A rank-one comparison for the transverse-field Ising model on a sawtooth ring of three triangles

Each site has a spin ½ with Pauli matrices X, Y, Z, and a string is a product of these. Enclose the lowest eigenvalue E₀ of
  (a) H = 2Z₁Z₂ + Z₁Z₃ + Z₁Z₅ + 2Z₁Z₆ + 2Z₂Z₃ + 2Z₃Z₄ + Z₃Z₅ + 2Z₄Z₅ + 2Z₅Z₆ − 4X₁ − 4X₂ − 4X₃ − 4X₄ − 4X₅ − 4X₆
  (b) H = 2Z₁Z₂ + Z₁Z₃ + Z₁Z₅ + Z₁Z₆ + Z₂Z₃ + Z₃Z₄ + Z₃Z₅ + 2Z₄Z₅ + Z₅Z₆ − 3X₁ − 2X₂ − 3X₃ − 2X₄ − 3X₅ − 2X₆
  (c) H = −Z₁Z₂ + 2Z₁Z₃ − Z₁Z₅ + 2Z₁Z₆ − Z₂Z₃ + 2Z₃Z₄ − Z₃Z₅ − Z₄Z₅ − Z₅Z₆ − 4X₁ − 5X₂ − 4X₃ − 4X₄ − 4X₅ − 4X₆

Bounds, including intermediate ones, are rounded outwards (lower ones down, upper ones up). Percentages come from the rounded numbers as printed.

(a) Write H = T + V, with T the field. Flipping all spins changes neither. In the Z basis and in binary order from all up, with the first spin kept up, V = 15, 7, 3, 3, 7, −1, 3, 3, 3, −5, −5, −5, 3, −5, 3, 3, 7, −1, −5, −5, −1, −9, −5, −5, 3, −5, −5, −5, 3, −5, 3, 3. Adding the two minima gives E₀ ≥ −24 − 9 = −33.

By Perron–Frobenius the ground state is even under that flip, and an even excitation of T's ground state φ reverses at least two X's. In the even sector, T's lowest level is −24 and its next is Δ = 2(4 + 4) = 16 higher, so there T ≥ −8 − 16|φ⟩⟨φ|. With D = V + 17.49, this gives H + 25.49 ≥ D − Δ|φ⟩⟨φ|. As D is positive, the right side is nonnegative just when ⟨φ|D⁻¹|φ⟩ ≤ 1/Δ, and φ weights all configurations equally. Counting equal values of V together, 32⟨φ|D⁻¹|φ⟩ is
  1/8.49 + 12/12.49 + 3/16.49 + 12/20.49 + 3/24.49 + 1/32.49 ≤ 1.9995 ≤ 32/16,
which proves E₀ ≥ −25.49.

For an upper bound, take these blocks side by side (unnormalized, with Z = 1 on ↑):
  3|↑↑↑⟩ + 5|↑↑↓⟩ + 4|↑↓↑⟩ + 4|↑↓↓⟩ + 4|↓↑↑⟩ + 4|↓↑↓⟩ + 5|↓↓↑⟩ + 3|↓↓↓⟩ on sites 1, 5 and 6, with ⟨X₁⟩ = ⟨X₅⟩ = 32/33, ⟨Z₁⟩ = ⟨Z₅⟩ = 0, ⟨X₆⟩ = 31/33, ⟨Z₁Z₅⟩ = 1/33, ⟨Z₁Z₆⟩ = ⟨Z₅Z₆⟩ = −8/33
  3|↑↑↑⟩ + 4|↑↑↓⟩ + 5|↑↓↑⟩ + 4|↑↓↓⟩ + 4|↓↑↑⟩ + 5|↓↑↓⟩ + 4|↓↓↑⟩ + 3|↓↓↓⟩ on sites 2, 3 and 4, with ⟨X₂⟩ = ⟨X₄⟩ = 32/33, ⟨Z₂⟩ = ⟨Z₃⟩ = ⟨Z₄⟩ = 0, ⟨X₃⟩ = 31/33, ⟨Z₂Z₃⟩ = ⟨Z₃Z₄⟩ = −8/33
A term's mean is the product of its parts' means in the blocks. This gives ⟨H⟩ = 1/33 + 2·(−8/33) + 2·(−8/33) + 2·(−8/33) + 2·(−8/33) − 4·(32/33) − 4·(32/33) − 4·(31/33) − 4·(32/33) − 4·(32/33) − 4·(31/33) = −823/33 ≤ −24.9393.

Hence −25.49 ≤ E₀ ≤ −24.9393, a gap of 59% of the trial energy's depth below the lowest level of the field alone (at −24). Numerically (uncertified) E₀ ≈ −25.4427, so the upper bound has 91% of the slack.

(b) Now V = 11, 7, 1, 1, 5, 1, 3, 3, 3, −1, −3, −3, 1, −3, 3, 3, 5, 1, −5, −5, −1, −5, −3, −3, 1, −3, −5, −5, −1, −5, 1, 1. Adding the two minima gives E₀ ≥ −15 − 5 = −20.

In the even sector, T's lowest level is −15 and its next is Δ = 2(2 + 2) = 8 higher, so there T ≥ −7 − 8|φ⟩⟨φ|. With D = V + 9.54, this gives H + 16.54 ≥ D − Δ|φ⟩⟨φ|. Then 32⟨φ|D⁻¹|φ⟩ is
  6/4.54 + 6/6.54 + 3/8.54 + 8/10.54 + 5/12.54 + 2/14.54 + 1/16.54 + 1/20.54 ≤ 3.9948 ≤ 32/8,
which proves E₀ ≥ −16.54.

For an upper bound, take these blocks side by side:
  3|↑↑↑⟩ + 4|↑↑↓⟩ + 5|↑↓↑⟩ + 5|↑↓↓⟩ + 5|↓↑↑⟩ + 5|↓↑↓⟩ + 4|↓↓↑⟩ + 3|↓↓↓⟩ on sites 1, 2 and 3, with ⟨X₁⟩ = ⟨X₂⟩ = 14/15, ⟨Z₁⟩ = ⟨Z₃⟩ = 0, ⟨X₃⟩ = 74/75, ⟨Z₁Z₂⟩ = −1/3, ⟨Z₁Z₃⟩ = ⟨Z₂Z₃⟩ = −7/75
  3|↑↑↑⟩ + 3|↑↑↓⟩ + 5|↑↓↑⟩ + 4|↑↓↓⟩ + 4|↓↑↑⟩ + 5|↓↑↓⟩ + 3|↓↓↑⟩ + 3|↓↓↓⟩ on sites 4, 5 and 6, with ⟨X₄⟩ = ⟨X₅⟩ = 54/59, ⟨Z₄⟩ = ⟨Z₅⟩ = ⟨Z₆⟩ = 0, ⟨X₆⟩ = 58/59, ⟨Z₄Z₅⟩ = −23/59, ⟨Z₅Z₆⟩ = −9/59
This gives ⟨H⟩ = 2·(−1/3) − 7/75 − 7/75 + 2·(−23/59) − 9/59 − 3·(14/15) − 2·(14/15) − 3·(74/75) − 2·(54/59) − 3·(54/59) − 2·(58/59) ≤ −15.9545.

Hence −16.54 ≤ E₀ ≤ −15.9545, a gap of 61% of the trial energy's depth below the lowest level of the field alone (at −15). Numerically E₀ ≈ −16.2114, so the lower bound has 56% of the slack.

(c) Now V = 0, −2, 8, 2, −2, −4, 2, −4, −4, −6, 0, −6, 2, 0, 2, −4, 4, 2, 12, 6, 2, 0, 6, 0, −4, −6, 0, −6, 2, 0, 2, −4. Adding the two minima gives E₀ ≥ −25 − 6 = −31.

In the even sector, T's lowest level is −25 and its next is Δ = 2(4 + 4) = 16 higher, so there T ≥ −9 − 16|φ⟩⟨φ|. With D = V + 17.01, this gives H + 26.01 ≥ D − Δ|φ⟩⟨φ|. Then 32⟨φ|D⁻¹|φ⟩ is
  4/11.01 + 6/13.01 + 2/15.01 + 7/17.01 + 8/19.01 + 1/21.01 + 2/23.01 + 1/25.01 + 1/29.01 ≤ 1.9991 ≤ 32/16,
which proves E₀ ≥ −26.01.

For an upper bound, start from the state with X₁ = X₂ = X₃ = X₄ = X₅ = X₆ = 1. With c = cos θ and s = sin θ, U = exp(iθG/2) has U†PU = cP + i·sPG if P anticommutes with G. Apply U in turn for
  G = Z₁Y₆, c₁ = 24/25, s₁ = −7/25
  G = Z₁Y₃, c₂ = 24/25, s₂ = −7/25
  G = Z₃Y₄, c₃ = 24/25, s₃ = −7/25
Only products of the fixed strings have nonzero means in the starting state, so ⟨Z₁Z₂⟩ = ⟨Z₁Z₅⟩ = ⟨Z₂Z₃⟩ = ⟨Z₃Z₅⟩ = ⟨Z₄Z₅⟩ = ⟨Z₅Z₆⟩ = 0, ⟨Z₁Z₃⟩ = s₂ = −7/25, ⟨Z₁Z₆⟩ = s₁ = −7/25, ⟨Z₃Z₄⟩ = s₃ = −7/25, ⟨X₁⟩ = c₁c₂ = 576/625, ⟨X₂⟩ = ⟨X₅⟩ = 1, ⟨X₃⟩ = c₂c₃ = 576/625, ⟨X₄⟩ = c₃ = 24/25, ⟨X₆⟩ = c₁ = 24/25. This gives ⟨H⟩ = 2·(−7/25) + 2·(−7/25) + 2·(−7/25) − 4·(576/625) − 5 − 4·(576/625) − 4·(24/25) − 4 − 4·(24/25) = −25.7328.

Hence −26.01 ≤ E₀ ≤ −25.7328, a gap of 38% of the trial energy's depth below the lowest level of the field alone (at −25). Numerically E₀ ≈ −25.9787, so the upper bound has 89% of the slack.